Glauber dynamics of the Ising antiferromagnet on the Shastry–Sutherland lattice

Every site of the Shastry–Sutherland lattice (each site has 4 axial bonds and 1 diagonal bond) has a spin + or −. A configuration's weight has a factor 4/5 per axial bond with equal spins and 1/3 per diagonal bond with equal spins. At rate 1 each site is redrawn given the rest. Bound the generator's least nonzero decay rate Δ, for all large periodic systems whose sides are multiples of 6 cells.

All bounds and ranges are rounded outwards (lower limits down, upper ones up). The percentage width comes from the printed bounds.

Dobrushin's bound. A one-site difference between two coupled copies heals at rate 1. It spreads to a neighbour no faster than its influence, the total variation by which it changes that neighbour's law. So Δ ≥ 1 − Σ influence. Throughout, outside neighbours are treated as independent, even if shared or adjacent, which only adds cases. A site's law, as one neighbour (the partner) changes, with one row for each value of its odds:
other neighbours | odds +:− without the partner | P(+) if the partner is +, − | influence (decimals rounded up)
axial bond:
axial +++, diagonal + | 64:375 | 256/2131, 16/91 | 0.0557
axial +++, diagonal − | 192:125 | 768/1393, 48/73 | 0.1063
axial ++−, diagonal + | 4:15 | 16/91, 1/4 | 27/364
axial ++−, diagonal − | 12:5 | 48/73, 3/4 | 27/292
axial +−−, diagonal + | 5:12 | 1/4, 25/73 | 27/292
axial +−−, diagonal − | 15:4 | 3/4, 75/91 | 27/364
axial −−−, diagonal + | 125:192 | 25/73, 625/1393 | 0.1063
axial −−−, diagonal − | 375:64 | 75/91, 1875/2131 | 0.0557
diagonal bond:
axial ++++ | 256:625 | 256/2131, 768/1393 | 0.4312
axial +++− | 16:25 | 16/91, 48/73 | 3200/6643
axial ++−− | 1:1 | 1/4, 3/4 | 1/2
axial +−−− | 25:16 | 25/73, 75/91 | 3200/6643
axial −−−− | 625:256 | 625/1393, 1875/2131 | 0.4312
With the largest influences rounded up, 1 − (4·0.1063 + 1·1/2) gives Δ ≥ 0.0748.

Pairs. Minus the generator is a sum H of projectors hₓ = 1 − (conditional average over site x), which commute unless adjacent, so H² ≥ H + Σ{h,h′} over bonds. Also {h,h′} ≥ −c(h + h′), with c the two sites' maximal correlation given the rest. The largest distinct values:
bond | their odds without each other | joint weights | c²
axial | 192:125, 192:125 | [[36864,30000], [30000,15625]] | 0.01128
diagonal | 1:1, 1:1 | [[1,3], [3,1]] | 8²/(4·4·4·4) = 1/4
So the largest c on each bond equals the largest influence, and this gains nothing on Dobrushin.

The coefficient of h may depend on the other sites, which h leaves alone. An exact check shows {h,h′} + ah + a′h′ ≥ 0 with these a, listed by the site's odds without its partner, for partner +, −:
axial bond: 64:375 → 0.058, 0.056; 192:125 → 0.112, 0.104; 125:192 → 0.104, 0.112; 375:64 → 0.056, 0.058; 4:15 → 0.076, 0.074; 12:5 → 0.094, 0.092; 5:12 → 0.092, 0.094; 15:4 → 0.074, 0.076
diagonal bond: 256:625 → 0.603, 0.386; 625:256 → 0.386, 0.603; 16:25 → 0.55, 0.447; 25:16 → 0.447, 0.55; 1:1 → 0.501, 0.501
Over its bonds, a site's a add up, for example, to 0.056 + 3·0.076 + 0.55 = 0.834 amid axial +++−, diagonal +; 2·0.074 + 2·0.092 + 0.501 = 0.833 amid axial ++−−, diagonal +; 4·0.112 + 0.386 = 0.834 amid axial ++++, diagonal −; 0.104 + 3·0.094 + 0.447 = 0.833 amid axial +++−, diagonal −; 2·0.092 + 2·0.074 + 0.501 = 0.833 amid axial ++−−, diagonal −; 0.104 + 3·0.094 + 0.447 = 0.833 amid axial +−−−, diagonal +; 0.056 + 3·0.076 + 0.55 = 0.834 amid axial +−−−, diagonal −; 4·0.058 + 0.603 = 0.835 amid axial −−−−, diagonal −. The largest possible sum is 0.835, so Δ ≥ 0.165.

Clusters. A semidefinite program shares the products in H² among the bonds and the connected sets of k sites, so that each set's Σb{h,h′} + Σah is ≥ 0 for every boundary. Then Δ ≥ 1 − Σa, summed over the sets that contain a site.
k | shapes | boundary cases | Δ ≥ (each a constant) | Δ ≥ (each a depends on the neighbours) | unknowns in the latter | seconds
2 | 2 | 51 | 0.0751 | 0.168 | 26 | 0.03
3 | 3 | 487 | 0.466 | 0.476 | 143 | 0.8
Without the positive products of non-neighbours, k = 3 gives 0.476.

Upper bound. Δ ≤ ⟨H²⟩/⟨H⟩ for any test function. Take Σεₓuₓ, with u = 1, −1 on +, − and ε having phases in multiples of π/3 whose differences have mean cosine 0 on axial bonds and −1 on diagonal bonds (averaging over the pattern's symmetric images gives every such bond that mean). With dₓ = hₓuₓ, the ratio is 1 + 2Σ_bonds Re(ε*ε′)⟨dd′⟩/Σ_sites |ε|²⟨d²⟩. Each average lies between its extremes over all boundary conditions of a surrounding patch:
patch | ⟨d²⟩ | ⟨dd′⟩ axial | ⟨dd′⟩ diagonal | Δ ≤
9 sites (0.02 s) | 0.719 to 0.772 | 0.0588 to 0.0654 | 0.358 to 0.367 | 0.537
14 sites (0.03 s) | 0.737 to 0.755 | 0.06 to 0.064 | 0.359 to 0.366 | 0.525
20 sites (0.5 s) | 0.746 to 0.748 | 0.0615 to 0.0625 | 0.3627 to 0.363 | 0.516
Per cell, the last is 1 + (−4·0.3627)/(4·0.748). So 0.476 ≤ Δ ≤ 0.516, a width of 7.8% of the upper bound.